Lowest energy at 1 flux quantum per cell in an oblique lattice with plane group p2

A spinless charge in the infinite plane has H = (−i∇ − A)² + V, with

V = 0.05 C₁ − 0.05 C₂
C₁ = cos y
C₂ = cos(x − y)

The coordinates are the phases bᵢ·r of the cell's reciprocal basis, so ∇² = ∂x² + 0.5∂x∂y + 1.5∂y², with energies in units of ħ²b₁²/2m. Reciprocal vectors G = (h, j) have integer entries, and |G|² = h² + 0.5hj + 1.5j². Lengths are in units of 1/b₁. The field B = curl A is uniform, and B times the cell's area is 2π × 1. Bound the bottom E₀ of the spectrum.

Bounds are rounded outwards (lower ones down, upper ones up) unless marked ≈, and the factors exp(−X/2) and √(1 − exp(−X)) below are rounded up. Percentages come from the printed numbers.

The cell's area is 4π²/√1.4375, so B ≈ 0.19082007, and without V the Landau levels are (2n + 1)B. Term by term, V ≥ v = −(0.05×1 + 0.05×1) = −0.1. Hence E₀ ≥ B + v ≥ 0.0908. By the diamagnetic inequality, E₀ is also at least its value with no field, which plane waves put above −0.0015. To mix the two, let K = (−i∇ − A)² ≥ B and write H = 0.9K + (0.1K + V). The bracket is at least the bottom of −0.1∇² + V, which plane waves put above −0.0146. So E₀ ≥ 0.9B − 0.0146 ≥ 0.1571, better than either.

Let P project on the lowest Landau level. It turns a wave exp(iG·r) into exp(−X/2) times a unitary, with X = |G|²/2B. These are the waves of V and V²:

wave | G² | sum of coefficients' sizes ≤ | X | exp(−X/2) ≤
C₁ | 1.5 | 1 | 3.93 | 0.141
C₂ | 2 | 1 | 5.24 | 0.073
C₃ = cos x | 1 | 1 | 2.62 | 0.270
C₄ = cos(x − 2y) | 6 | 1 | 15.7 | 0.001
C₅ = cos 2y | 6 | 1 | 15.7 | 0.001
C₆ = cos(2x − 2y) | 8 | 1 | 21.0 | 0.001

So ‖PVP‖ ≤ 0.05×0.141 + 0.05×0.073 = 0.0107. Each wave leaks out of the level with amplitude √(1 − exp(−X)), so the squared coupling to higher levels is at most (0.05×0.991 + 0.05×0.998)² ≤ 0.00990. It's also at most ‖PV²P‖, and
V² = 0.0025 − 0.0025 C₃ − 0.0025 C₄ + 0.00125 C₅ + 0.00125 C₆
makes that at most 0.0025 + 0.0025×0.27 + 0.0025×0.001 + 0.00125×0.001 + 0.00125×0.001 ≤ 0.00318. The two blocks of H are at least B − 0.0107 ≥ 0.18012 and 3B + v ≥ 0.47246. The 2×2 matrix with that diagonal and squared coupling 0.00318 gives E₀ ≥ 0.1696, the best so far. From above, the level's Gaussian state damps each wave by exp(−X). Centred at (1, 1)π, where C₁ ≈ −1.00 and C₂ ≈ 1.00, it gives E₀ ≤ 0.1896.

The unitaries for (1, 0) and (0, 1) commute up to exp(±2πi × 1), so they reduce to plain phases exp(iθ₁) and exp(iθ₂). Now let P keep N levels. At each θ, Ritz's method gives an upper bound. Any E < (2N + 1)B + v is a lower one if no eigenvalue falls below it on subtracting [PV²P − (PVP)²]/[(2N + 1)B + v − E] (Schur). The best state's energy is stationary in θ, so a grid of half-spacing δ misses it by at most ½Σ|V(G)|(|h| + |j|)²δ² ≈ 0.125δ², an allowance that the lower bounds include.

N | (2N + 1)B + v | E₀ ≥ | E₀ ≤ | width/(B − E₀) | allowance for θ | time
1 | 0.47 | 0.1743 | 0.1802 | 50% | 4.7×10⁻⁵ | 1.2 s
2 | 0.85 | 0.1775 | 0.1802 | 23% | 4.7×10⁻⁵ | 0.8 s
4 | 1.62 | 0.17858 | 0.17941 | 7.0% | 5.2×10⁻⁶ | 0.7 s
8 | 3.14 | 0.17895 | 0.17916 | 1.8% | 5.2×10⁻⁶ | 0.8 s
32 | 12.30 | 0.1789651 | 0.1789704 | 0.045% | 5.2×10⁻⁶ | 1.6 s

So 0.1789651 ≤ E₀ ≤ 0.1789704, and the lattice lowers the energy by between 0.0118496 and 0.0118550. The lowest level's upper bound alone finds 90% of the proved 0.0118496. At other fields:

flux quanta | B | E₀ | B − E₀
0 | 0 | [−0.0015, −0.0014] | [0.0014, 0.0015]
1 | 0.19082007 | [0.1789651, 0.1789704] | [0.0118496, 0.0118550]
2 | 0.38164 | [0.3574, 0.3576] | [0.0240, 0.0243]